Bottom of the lowest band, from local energies, in a base-centred orthorhombic lattice with space group Aem2

A particle in the infinite continuum has H = −∇² + V, where

V = 1.5 C₁ − 3 C₂ + 2.5 C₃
C₁ = cos x
C₂ = sin x sin y cos z
C₃ = sin 2x sin y sin z

The coordinates are the phases bᵢ·r of the conventional cell's reciprocal basis, so ∇² = ∂x² + 1.5∂y² + 2∂z², with energies in units of ħ²b₁²/2m. Reciprocal vectors G = (h, j, l) have integer entries with j + l even, and |G|² = h² + 1.5j² + 2l². Bound the least energy E₀, which is measured from V's mean.

Bounds are rounded outwards (lower ones down, upper ones up). Percentages come from the printed numbers.

Term by term V ≥ −(1.5×1 + 3×1 + 2.5×1) = −7, and subdividing the cell proves V ≥ v = −4.35. To improve on E₀ ≥ −4.35, write H = (∇ + ∇S)†·(∇ + ∇S) + ε, with S real and periodic. Here ε = V + ∇²S − |∇S|² is the local energy of exp(−S). The first term is nonnegative and annihilates exp(−S), so min ε ≤ E₀ ≤ max ε (Barta).

Build S from C₁, C₂ and C₃. Each symmetrized wave C below has −∇²C = tC, so its coefficient in ∇Cᵢ·∇Cⱼ is that in CᵢCⱼ times (tᵢ + tⱼ − t)/2.

wave | t | size at most
C₁ | 1 | 1
C₂ | 4.5 | 1
C₃ | 7.5 | 1
C₄ = cos 2x | 4 | 1
C₅ = sin x sin y sin z | 4.5 | 1
C₆ = cos 2y | 6 | 1
C₇ = sin 2x sin y cos z | 7.5 | 1
C₈ = cos 2z | 8 | 1
C₉ = cos x sin 2z | 9 | 1
C₁₀ = cos 2x cos 2y | 10 | 1
C₁₁ = cos 2x cos 2z | 12 | 1
C₁₂ = sin 3x sin y sin z | 12.5 | 1
C₁₃ = cos 2y cos 2z | 14 | 1
C₁₄ = cos x cos 2y sin 2z | 15 | 1
C₁₅ = cos 4x | 16 | 1
C₁₆ = cos 3x sin 2z | 17 | 1
C₁₇ = cos 2x cos 2y cos 2z | 18 | 1
C₁₈ = cos 4x cos 2y | 22 | 1
C₁₉ = cos 3x cos 2y sin 2z | 23 | 1
C₂₀ = cos 4x cos 2z | 24 | 1
C₂₁ = cos 4x cos 2y cos 2z | 30 | 1

C₁² = 1/2 + (1/2) C₄, so |∇C₁|² = 1/2 − (1/2) C₄
C₁C₂ = (1/2) C₇, so ∇C₁·∇C₂ = −(1/2) C₇
C₁C₃ = (1/2) C₅ + (1/2) C₁₂, so ∇C₁·∇C₃ = C₅ − C₁₂
C₂² = 1/8 − (1/8) C₄ − (1/8) C₆ + (1/8) C₈ + (1/8) C₁₀ − (1/8) C₁₁ − (1/8) C₁₃ + (1/8) C₁₇, so |∇C₂|² = 9/16 − (5/16) C₄ − (3/16) C₆ + (1/16) C₈ − (1/16) C₁₀ + (3/16) C₁₁ + (5/16) C₁₃ − (9/16) C₁₇
C₂C₃ = (1/8) C₉ − (1/8) C₁₄ − (1/8) C₁₆ + (1/8) C₁₉, so ∇C₂·∇C₃ = (3/16) C₉ + (3/16) C₁₄ + (5/16) C₁₆ − (11/16) C₁₉
C₃² = 1/8 − (1/8) C₆ − (1/8) C₈ + (1/8) C₁₃ − (1/8) C₁₅ + (1/8) C₁₈ + (1/8) C₂₀ − (1/8) C₂₁, so |∇C₃|² = 15/16 − (9/16) C₆ − (7/16) C₈ + (1/16) C₁₃ + (1/16) C₁₅ − (7/16) C₁₈ − (9/16) C₂₀ + (15/16) C₂₁

For S = s₁C₁ + s₂C₂ + s₃C₃, ε has mean −0.5 s₁² − 0.5625 s₂² − 0.9375 s₃², and its terms include C₁ times 1.5 − s₁, C₂ times −3 − 4.5 s₂ and C₃ times 2.5 − 7.5 s₃.

The coefficients 1.5, −2/3 and 1/3 would make ∇²S cancel V. Tuned for a term-by-term estimate, S = −0.66 C₂ + 0.33 C₃ gives
ε = −0.34711875 + 1.5 C₁ − 0.03 C₂ + 0.025 C₃ + 0.136125 C₄ + 0.14293125 C₆ + 0.02041875 C₈ + 0.081675 C₉ + 0.027225 C₁₀ − 0.081675 C₁₁ − 0.14293125 C₁₃ + 0.081675 C₁₄ − 0.00680625 C₁₅ + 0.136125 C₁₆ + 0.245025 C₁₇ + 0.04764375 C₁₈ − 0.299475 C₁₉ + 0.06125625 C₂₀ − 0.10209375 C₂₁.
The waves add up to at most 3.1681 in size, so E₀ ≥ −3.516.

Tuned for the true minimum, S = 0.39 C₁ − 0.44 C₂ + 0.29 C₃ gives
ε = −0.26379375 + 1.11 C₁ − 1.02 C₂ + 0.325 C₃ + 0.13655 C₄ − 0.2262 C₅ + 0.08360625 C₆ − 0.1716 C₇ + 0.02469375 C₈ + 0.04785 C₉ + 0.0121 C₁₀ − 0.0363 C₁₁ + 0.2262 C₁₂ − 0.06575625 C₁₃ + 0.04785 C₁₄ − 0.00525625 C₁₅ + 0.07975 C₁₆ + 0.1089 C₁₇ + 0.03679375 C₁₈ − 0.17545 C₁₉ + 0.04730625 C₂₀ − 0.07884375 C₂₁.
Subdivision proves −1.689 ≤ ε ≤ 1.56 everywhere.

Since min ε is concave in S, it can be maximized numerically, and then proved by subdivision. The listed waves join S in order of their terms' sizes in the last ε above. The shortfall is measured from the upper end of −0.9903 ≤ E₀ ≤ −0.9902, which Ritz's method and a Schur complement give in 518 fully symmetric functions (the ground state is positive, so it has that symmetry).

waves in S | rounded coefficients of C₁, C₂, C₃ | E₀ ≥ | relative shortfall | time
C₁, C₂ and C₃ | 0.39, −0.44, 0.30 | −1.687 | 70% | 56 ms
+ C₅, C₁₂ | 0.63, −0.49, 0.26 | −1.484 | 50% | 0.1 s
+ C₄, C₇, C₁₉ | 0.65, −0.53, 0.28 | −1.342 | 36% | 0.2 s
+ C₆, C₁₃, C₁₆, C₁₇, C₂₁ | 0.74, −0.56, 0.29 | −1.179 | 19% | 1.9 s
+ C₈, C₉, C₁₀, C₁₁, C₁₄, C₁₅, C₁₈, C₂₀ | 0.81, −0.57, 0.28 | −1.109 | 12% | 0.6 s
+ 21 more from the previous row's ε | 0.89, −0.57, 0.29 | −1.054 | 6.4% | 1.0 s

The dual of the first row minimizes the energy over densities subject only to the uncertainty relation ⟨−∇²⟩ ≥ (1/4) ⟨C₁⟩²/⟨1/2 − (1/2) C₄⟩ and those for other mixtures of C₁, C₂ and C₃. These means are uncertified:

mean of | relaxed density | ground state
C₁ | −0.63 | −0.65
C₂ | 0.22 | 0.12
C₃ | −0.30 | −0.09
−∇² | 0.67 | 0.57

Second-order perturbation theory gives −1.5²×(1/2)/1 − 3²×(1/8)/4.5 − 2.5²×(1/8)/7.5 ≈ −1.479, which is provably too low, by about 49% of |E₀|.